Casimir bounds for a Heisenberg magnet on a tetrahedron

Site i has spin sᵢ and spin vector Sᵢ (ħ = 1). Enclose the lowest eigenvalue E₀ of
  (a) H = S₁·S₂ + S₁·S₃ + S₁·S₄ + S₂·S₃ + S₂·S₄ + S₃·S₄, with all spins 1/2
  (b) H = S₁·S₂ + S₁·S₃ + S₁·S₄ + S₂·S₃ + S₂·S₄ + S₃·S₄, with all spins 3/2
  (c) H = −S₁·S₂ + 2S₁·S₃ + 3S₁·S₄ + 3S₂·S₃ − S₂·S₄ + 2S₃·S₄, with all spins 1/2
  (d) H = S₁·S₂ + S₁·S₃ + S₁·S₄ + S₂·S₃ + S₂·S₄ + S₃·S₄, with all spins 1

(a) Giving each term its own lowest eigenvalue, E₀ ≥ −9/2. Larger blocks can do better, and the addition of angular momenta solves some of them.

If the spins of two groups of sites add up to p ≥ q, the scalar product of their spin vectors is at least −q(p + 1). Allowing stars (a site with some of its neighbours), write H as the sum of the left sides in
  (1/2)S₁·(S₂ + S₃ + S₄) ≥ −(1/2)·(1/2)·(5/2) = −5/8
  (1/2)S₂·(S₁ + S₃ + S₄) ≥ −5/8
  (1/2)S₃·(S₁ + S₂ + S₄) ≥ −5/8
  (1/2)S₄·(S₁ + S₂ + S₃) ≥ −5/8
The shared terms add up: 1/2 + 1/2 = 1 for S₁·S₂, S₁·S₃, S₁·S₄, S₂·S₃, S₂·S₄, S₃·S₄. So E₀ ≥ −5/2 = −2.5.

Over all pairs of a group with total spin S, Σ Sᵢ·Sⱼ = [S(S+1) − Σ sᵢ(sᵢ+1)]/2. Allowing fully connected groups, write H as the sum of the left sides in
  S₁·S₂ + S₁·S₃ + S₁·S₄ + S₂·S₃ + S₂·S₄ + S₃·S₄ ≥ (0 − 4·(3/4))/2 = −3/2
So E₀ ≥ −3/2 = −1.5.

For an upper bound, take the state with
  the singlets S₁·S₄ = S₂·S₃ = −3/4
A bond between separate factors of the state gives ⟨Sᵢᶻ⟩⟨Sⱼᶻ⟩. This gives ⟨H⟩ = −3/4 − 3/4 = −3/2 = −1.5. The bounds meet, so E₀ = −3/2 = −1.5.

(b) Term by term, E₀ ≥ −45/2.

Allowing stars, write H as the sum of the left sides in
  (1/2)S₁·(S₂ + S₃ + S₄) ≥ −(1/2)·(3/2)·(11/2) = −33/8
  (1/2)S₂·(S₁ + S₃ + S₄) ≥ −33/8
  (1/2)S₃·(S₁ + S₂ + S₄) ≥ −33/8
  (1/2)S₄·(S₁ + S₂ + S₃) ≥ −33/8
Here 1/2 + 1/2 = 1 for S₁·S₂, S₁·S₃, S₁·S₄, S₂·S₃, S₂·S₄, S₃·S₄. So E₀ ≥ −33/2 = −16.5.

Allowing fully connected groups, write H as the sum of the left sides in
  S₁·S₂ + S₁·S₃ + S₁·S₄ + S₂·S₃ + S₂·S₄ + S₃·S₄ ≥ (0 − 4·(15/4))/2 = −15/2
So E₀ ≥ −15/2 = −7.5.

For an upper bound, take the state with
  the singlets S₁·S₂ = S₃·S₄ = −15/4
This gives ⟨H⟩ = −15/4 − 15/4 = −15/2 = −7.5. The bounds meet, so E₀ = −15/2 = −7.5.

(c) Term by term, E₀ ≥ −8.

Allowing stars, write H as the sum of the left sides in
  −S₁·S₂ ≥ −1/4
  −S₂·S₄ ≥ −1/4
  3S₁·S₄ ≥ −3·(1/2)·(3/2) = −9/4
  S₂·S₃ ≥ −(1/2)·(3/2) = −3/4
  2S₃·(S₁ + S₂ + S₄) ≥ −2·(1/2)·(5/2) = −5/2
Here 1 + 2 = 3 for S₂·S₃. So E₀ ≥ −6.

Allowing fully connected groups, write H as the sum of the left sides in
  −S₁·S₂ ≥ −1/4
  −S₂·S₄ ≥ −1/4
  S₁·S₄ ≥ −3/4
  3S₂·S₃ ≥ −9/4
  2[S₁·S₃ + S₁·S₄ + S₃·S₄] ≥ 2(3/4 − 3·(3/4))/2 = −3/2
Here 1 + 2 = 3 for S₁·S₄. So E₀ ≥ −5. Allowing bipartite blocks (two groups with every bond between them) gains nothing.

For an upper bound, take the state with
  the singlets S₁·S₄ = S₂·S₃ = −3/4
This gives ⟨H⟩ = 3·(−3/4) + 3·(−3/4) = −9/2 = −4.5.

Hence −5 ≤ E₀ ≤ −4.5, a gap of 11% of the trial energy's depth below the spectrum's mean (at 0). Numerically (uncertified) E₀ ≈ −4.5000, so the lower bound has all of the slack.

(d) Term by term, E₀ ≥ −12.

Allowing stars, write H as the sum of the left sides in
  (1/2)S₁·(S₂ + S₃ + S₄) ≥ −(1/2)·1·4 = −2
  (1/2)S₂·(S₁ + S₃ + S₄) ≥ −2
  (1/2)S₃·(S₁ + S₂ + S₄) ≥ −2
  (1/2)S₄·(S₁ + S₂ + S₃) ≥ −2
Here 1/2 + 1/2 = 1 for S₁·S₂, S₁·S₃, S₁·S₄, S₂·S₃, S₂·S₄, S₃·S₄. So E₀ ≥ −8.

Allowing fully connected groups, write H as the sum of the left sides in
  S₁·S₂ + S₁·S₃ + S₁·S₄ + S₂·S₃ + S₂·S₄ + S₃·S₄ ≥ (0 − 4·2)/2 = −4
So E₀ ≥ −4.

For an upper bound, take the state with
  the singlets S₁·S₂ = S₃·S₄ = −2
This gives ⟨H⟩ = −2 − 2 = −4. The bounds meet, so E₀ = −4.